The first gap of a non-separable three-dimensional optical lattice, without searching the zone

An atom in the infinite continuum has H = −(∂x² + 2∂y² + 2∂z²) + V, of period 2π in each coordinate, with

V = −3 C₁ − 2.5 C₂ − 1.5 C₃ + 0.6 C₄ − 0.4 C₅ + C₆
C₁ = cos x
C₂ = cos y
C₃ = cos z
C₄ = cos x cos z
C₅ = cos y cos z
C₆ = cos x cos 2z

All quantities are dimensionless, and Eₙ(k) is the nth Bloch level. Bound Δ = min E₂(k) − max E₁(k).

Bounds are rounded outwards (lower ones down, upper ones up). Percentages and bounds on Δ come from the printed numbers.

First compare with separable potentials. For factors in [−1, 1], a product falls short of 1 by at most the sum of their shortfalls, and is at most the mean of their squares. Both bounds are exact at the origin:

−1 + cos x + cos z ≤ C₄ ≤ 1/2 + (1/4) cos 2x + (1/4) cos 2z
−1 + cos y + cos z ≤ C₅ ≤ 1/2 + (1/4) cos 2y + (1/4) cos 2z
−1 + cos x + cos 2z ≤ C₆ ≤ 1/2 + (1/4) cos 2x + (1/4) cos 4z
V ≥ V₋ = −1.8 − 1.4 cos x − 2.5 cos y − 0.1 cos 2y − 0.9 cos z + 0.9 cos 2z
V ≤ V₊ = 1.2 − 3 cos x + 0.4 cos 2x − 2.9 cos y − 1.9 cos z + 0.15 cos 2z + 0.25 cos 4z

Their bands are sums of one-dimensional bands, whose edges are periodic or antiperiodic levels. Leaving out the constants:

axis | V₋: band 1 starts above | V₋: band 2 starts above | V₊: band 1 ends below
x | −0.640 | 0.630 | −1.690
y | −1.100 | 1.278 | −1.320
z | −0.189 | 0.724 | −0.601

So E₁ ≤ 1.2 − 1.69 − 1.32 − 0.601 = −2.411 and, exciting along z, E₂ ≥ −1.8 − 0.64 − 1.1 + 0.724 = −2.816. These bounds overlap, so they don't decide whether there is a gap.

Next put walls at x, y, z = ±π. Every Bloch state is allowed by free (Neumann) walls, and every state within hard (Dirichlet) walls obeys any Bloch condition. So at all k, E₂ is at least the second free level N₂, and E₁ at most the first hard level D₁. The box's states separate by parity. Term by term V ≥ −(3×1 + 2.5×1 + 1.5×1 + 0.6×1 + 0.4×1 + 1×1) = −9, and subdividing the cell proves V ≥ v = −6.72.

The factor cosⁿ(x/2) vanishes on the walls, and has ⟨−∂x²⟩ = n²/(8n − 4) and ⟨cos hx⟩ = n!²/[(n − h)!(n + h)!]. The product with n = 4, 2 and 1 has kinetic energy 4/7 + 2/3 + 1/2, and ⟨C₁⟩ = 4/5, ⟨C₂⟩ = 2/3, ⟨C₃⟩ = 1/2, ⟨C₄⟩ = 2/5, ⟨C₅⟩ = 1/3 and ⟨C₆⟩ = 0. So D₁ ≤ −2.971, which with the bound from V₋ gives Δ ≥ 0.155.

N₂ is the least of the second all-even free level and the other parities' lowest ones.

In large bases of sines and cosines, Ritz's method and a Schur complement, with V ≥ −6.72 on the omitted functions, give:

walls | first function | its energy | lowest level | second level
free | 1 | 0 | [−3.251, −3.250] | [−0.389, −0.388]
free | sin(z/2) | 1.25 | [−2.08111, −2.08110] | –
free | sin(y/2) | 1.75 | [−0.820, −0.819] | –
free | sin(x/2) | 1.75 | [−1.267, −1.266] | –
free | sin(y/2) sin(z/2) | 2.9 | [0.174, 0.175] | –
free | sin(x/2) sin(z/2) | 3.15 | [0.226, 0.227] | –
free | sin(x/2) sin(y/2) | 3.5 | [1.197, 1.198] | –
free | sin(x/2) sin(y/2) sin(z/2) | 4.8 | [2.480, 2.481] | –
hard | cos(x/2) cos(y/2) cos(z/2) | −2.2 | [−3.06476, −3.06475] | –

So N₂ ≥ −2.08111, from the sin(z/2) level, D₁ ≤ −3.06475, and Δ ≥ 0.98364. Conversely, E₂ ≤ −2.08110 at k = (0, 0, 1/2) and E₁ ≥ −3.06476 at (1/2, 1/2, 1/2), so Δ ≤ 0.98366. Reflected in the walls, a box's states are Bloch states, and here the walls lose nothing within the precision. Smaller bases, with at least one function for each level, fall short of that upper bound on Δ as follows.

kinetic energy up to | free functions | N₂ ≥ | D₁ ≤ | Δ ≥ | relative shortfall | time
1 | 9 | −6.15 | −2.19 | −3.96 | 503% | 37 ms
2.5 | 19 | −4.74 | −2.19 | −2.55 | 359% | 0.2 s
5 | 45 | −2.99 | −2.67 | −0.32 | 133% | 70 ms
10 | 102 | −2.103 | −3.042 | 0.939 | 4.5% | 35 ms
20 | 251 | −2.08126 | −3.06457 | 0.98331 | 0.036% | 50 ms
40 | 652 | −2.08111 | −3.06475 | 0.98364 | 0.0020% | 0.1 s

Moving one pair of walls to 0 and 2π gives N₂ ≥ −3.249 and D₁ ≤ −1.133 for x; N₂ ≥ −3.218 and D₁ ≤ −0.618 for y; N₂ ≥ −3.099 and D₁ ≤ −2.038 for z. Each of these fails to separate the bands.